Exactly solvable pieces for the spin-3/2 Heisenberg model on a modulated square lattice, J = (1/2, 2/3, 1, 1)

Spins 3/2 sit on an infinite square lattice with a periodic pattern of couplings. Its 2D cell has four sites (A1 to A4), and A3(1,0) is A3 shifted by (1,0) cells. Each cell's eight bonds form four symmetry classes:
class 1, J₁ = 1/2: A1–A3(1,0), A2–A4 (making dimers)
class 2, J₂ = 2/3: A1–A2(0,−1), A3–A4(0,−1) (making dimers)
class 3, J₃ = 1: A1–A3, A2–A4(1,0) (making dimers)
class 4, J₄ = 1: A1–A2, A3–A4 (making dimers)
H = Σ J Sᵢ·Sⱼ counts each bond once, with ħ = 1. Bound the ground-state energy per site, e.

Decimal bounds are rounded outwards (lower ones down, upper ones up). Gaps and percentages come from the printed numbers.

Let cₖ be the mean of ⟨S·S⟩ over class k. The classes have 1/2, 1/2, 1/2 and 1/2 bonds per site, so e = (1/4)c₁ + (1/3)c₂ + (1/2)c₃ + (1/2)c₄. An operator inequality on a small piece, averaged over its symmetry copies, constrains c₁, c₂, c₃ and c₄ in any state. Minimizing e under such constraints gives a lower bound. A piece's sites are numbered as listed, and a sum of spins shares its letter with its quantum number.

Single bonds allow −15/4 ≤ c₁, c₂, c₃, c₄ ≤ 9/4, so e ≥ −95/16, with the optimum c = (−15/4, −15/4, −15/4, −15/4).

Stars.
(a) On the three-arm star {A1, A2, A3, A2(0,−1)}, K = S₂+S₃+S₄ and T = S₁+K give S₁·K = (1/2)T(T+1) − (1/2)K(K+1) − 15/8, with minimum −33/4 at (K, T) = (9/2, 3) (next −27/4 at (7/2, 2), then −21/4 at (5/2, 1)). Its bonds 1–4 (class 2), 1–3 (class 3) and 1–2 (class 4) give c₂ + c₃ + c₄ ≥ −33/4, which the last optimum's −45/4 violates.
(b) The three-arm star {A1, A2, A3, A3(1,0)} has the levels of (a). Its bonds 1–4 (class 1), 1–3 (class 3) and 1–2 (class 4) give c₁ + c₃ + c₄ ≥ −33/4, which the last optimum's −45/4 violates.
(c) On the four-arm star {A1, A2, A3, A2(0,−1), A3(1,0)}, K = S₂+S₃+S₄+S₅ and T = S₁+K give S₁·K = (1/2)T(T+1) − (1/2)K(K+1) − 15/8, with minimum −21/2 at (K, T) = (6, 9/2) (next −9 at (5, 7/2), then −15/2 at (4, 5/2)). Its bonds 1–5 (class 1), 1–4 (class 2), 1–3 (class 3) and 1–2 (class 4) give c₁ + c₂ + c₃ + c₄ ≥ −21/2, which the last optimum's −15 violates.
By (a), (b) and (c), e = (1/4)(c₂ + c₃ + c₄) + (1/6)(c₁ + c₃ + c₄) + (1/12)(c₁ + c₂ + c₃ + c₄) ≥ −33/16 − 11/8 − 7/8 = −69/16, now at c = (−9/4, −9/4, −15/4, −9/4).

Complete multipartite pieces.
(d) On the square {A1, A4, A2, A3} (opposite corners first), K = S₁+S₂, L = S₃+S₄ and T = K+L give K·L = (1/2)T(T+1) − (1/2)L(L+1) − (1/2)K(K+1), with minimum −12 at (K, L, T) = (3, 3, 0) (next −11 at (3, 3, 1)). Its bonds 2–3 (class 1), 1–4 (class 3) and 1–3, 2–4 (class 4) give c₁ + c₃ + 2c₄ ≥ −12, which the last optimum's −21/2 satisfies.
They gain nothing, as c = (−9/4, −9/4, −15/4, −9/4) still satisfies both inequalities kept for these pieces. The other is c₁ + 2c₂ + c₃ ≥ −12, from equal weights on the square {A1, A4(0,−1), A3, A2(0,−1)} (opposite corners first).

Trial states give upper bounds.
Put A2 and A3 down and A1 and A4 up in every cell. Then 2 of 2, 2 of 2, 2 of 2 and 2 of 2 bonds are antiparallel, so c = (−9/4, −9/4, −9/4, −9/4) and e ≤ −57/16 = −3.5625.
On each antiparallel bond, with i up and j down, now apply exp(−2iθ SˣᵢSʸⱼ), and write s = sin θ, u = cos θ. These gates commute, and a partner of spin S shortens a site's mean spin by u^(2S). Summing 2S over a site's partners gives m = 12. With g = uᵐ⁻¹, a gated bond's ⟨S·S⟩ is multiplied by gᵢgⱼ + s(gᵢ + gⱼ):
  c₁ = −(9/4)u²² − (9/2)su¹¹
  c₂ = −(9/4)u²² − (9/2)su¹¹
  c₃ = −(9/4)u²² − (9/2)su¹¹
  c₄ = −(9/4)u²² − (9/2)su¹¹
At s = 0.09, c ≈ (−2.44473, −2.44473, −2.44473, −2.44473) and e ≤ −3.8708.

Each row keeps the pieces above it, except in the last column. Gaps run from the exact fractions above to the −3.8708 of the gated state, relative to its magnitude.
pieces added | inequalities kept for these pieces (the strongest for each left side) | e ≥ | gap | e ≥ from these and single bonds
single bonds | 8 | −5.9375 | 53% | −5.9375
stars | 11 | −4.3125 | 11% | −4.3125
complete multipartite pieces | 2 | −4.3125 | 11% | −5.1875
The last column also rests on:
  for complete multipartite pieces, e = (1/3)c₂ + (1/4)c₃ + (1/4)(c₁ + c₃ + 2c₄) ≥ −5/4 − 15/16 − 3 = −83/16
Of the inequalities kept in all rows together, eight aren't printed above, as no bound in the table needs them.

So −4.3125 ≤ e ≤ −3.8708. The gated state leaves slack 0.9158 in (a), 0.9158 in (b) and 0.7211 in (c). Multiplied by 1/4, 1/6 and 1/12, that is 51.8%, 34.6% and 13.6% of the gap of 0.4417. With e ≤ −3.8708, single bonds and the lettered inequalities force c₁ ≤ 0.517; c₂ ≤ 0.201; c₃ ≤ 0.017; c₄ ≤ 0.017.

Varying J₄ alone also uses:
  c₂ + c₃ ≥ −6, from equal weights on the two-arm star {A1, A3, A2(0,−1)}
  c₁ + c₂ + c₃ ≥ −33/4, from equal weights on the three-arm star {A1, A3, A2(0,−1), A3(1,0)}
The bound is then a broken line:
J₄ | optimal c | e ≥
0 to 1 | (−9/4, −9/4, −15/4, −9/4) | −51/16 − (9/8)J₄
1 to 2 | (−9/4, −9/4, −9/4, −15/4) | −39/16 − (15/8)J₄